One biased qubit and one mode with transverse coupling

With Pauli matrices X, Y, Z and an untruncated oscillator a, in units of a's quantum,
H = 0.5X + Z + a†a + 1.5X(a + a†).
Bound the ground energy E from below, by sums of squares and by constraints on the ground state's moments.

Bounds are rounded outwards (lower ones down, upper ones up). Gaps and percentages come from the printed numbers, unless stated otherwise.

H is real. A Ritz state with up to 16 quanta gives E ≤ −2.86108697, which is S ≈ 1.74 below the uncoupled level at −1.118. Dropping the square A†A with A = 1.5X + a leaves −2.25 + 0.5X + Z, so E ≥ −3.3681, a gap of 0.29 S.

Any other squares A†A may be dropped too, if what remains acts on the qubit alone. Letting A combine a, a† and qubit operators of the same symmetry gives −2.9123, closing 90% of that gap. Further terms in A, the best pair first, with the runners-up in brackets:
Xa and Xa†: −2.861112, 99.995% closed (in their place, the pair with Za would reach about −2.886376 and that with iYa −2.912227).

Pruned and rounded, such a certificate is H = R + Σ Qᵢⱼvᵢ†vⱼ, with Q positive semidefinite and given by its lower triangle:
v = (1, X, iY, a, a†, Xa, Xa†),
Q = [0.002; 0.001, 2.262; 0, −0.5, 0.112; 0, 0.75, −0.166, 0.25; 0, 0.75, −0.166, 0.249, 0.25; 0, −0.75, 0.166, −0.249, −0.249, 0.25; 0, 0.75, −0.166, 0.249, 0.249, −0.249, 0.25].
Expanding reproduces H's terms with oscillators, here up to adjoints:
Xa: 0.75 + 0.75 = 1.5
a†a: 0.25 + 0.25 + 0.25 + 0.25 = 1
a: −0.75 + 0.75 = 0
iYa: 0.166 − 0.166 = 0
Za: −0.166 + 0.166 = 0
a²: 0.249 − 0.249 = 0
Xa²: 0.249 − 0.249 = 0
Xa†a: −2·0.249 + 2·0.249 = 0
What remains is R = −2.876, so E ≥ −2.876. This short version closes 97% of the first gap.

Allowing every A that is linear in the oscillator is the same as minimizing ⟨H⟩ over moments of degree 2 with all ⟨A†A⟩ ≥ 0, and gives −2.861112. An eigenstate also has ⟨[H, O]⟩ = 0, which that optimum violates. For example, with shares from unrounded bounds:
[H, iYa] = −1.5Z + 2Xa − iYa − Za − 3(Za² + Za†a) has the mean 0.16. Imposed alone, it closes under 1% of what is left.
[H, Za] = −1.5iY − iYa − Za − 3i(Ya² + Ya†a) has the mean 0.16. Imposed alone, it closes under 1% of what is left.
[H, Xa²] = −3a − 2Xa² + 2iYa² has the mean −0.11. Imposed alone, it closes under 1% of what is left.
A ground state has ⟨O†[H, O]⟩ ≥ 0 as well, since O cannot lower its energy. One case limits the fourth moment:
O = a²: ⟨3Xa†²a + 2a†²a²⟩ ≤ 0.

In the table O runs over the products whose commutator fits the degree, and ⟨Oᵢ†[H, Oⱼ]⟩ is a positive matrix.
constraints | moments | lower bound | gap/S | time
degree 2: squares | 13 | −2.861112 | 1.4e-5 | 8 ms
and [H, O] | 13 | −2.861112 | 1.4e-5 | 10 ms
and O†[H, O] | 13 | −2.861112 | 1.4e-5 | 10 ms
degree 4: squares alone | 32 | −2.861112 | 1.4e-5 | 10 ms
and O†[H, O] for O = a² | 32 | −2.861112 | 1.4e-5 | 10 ms
and [H, O] | 32 | −2.861109 | 1.3e-5 | 20 ms
and O†[H, O] | 32 | −2.86108754 | 3.3e-7 | 30 ms
Squares of degree 4 alone gain nothing, as their quartic terms cannot cancel. The solver's residuals are bounded with the ground state's ‖aᵏψ‖ ≤ 1.5ᵏ, which follows from taking those powers for O. Maximizing ⟨H⟩ under the last row's constraints gives E ≤ −2.86098 with no trial state.

With ⟨H⟩ held below the Ritz bound, the sixth row encloses these moments of the equal mixture of ground states:
moment | first row's optimum (uncertified) | proved
⟨X⟩ | −0.964 | [−0.9711, −0.9706]
⟨Z⟩ | −0.222 | [−0.2222, −0.2220]
⟨Xa⟩ | −1.426 | [−1.4263, −1.4259]
⟨a²⟩ | 2.139 | [2.1389, 2.1394]
⟨a†a⟩ | 2.121 | [2.1244, 2.1252]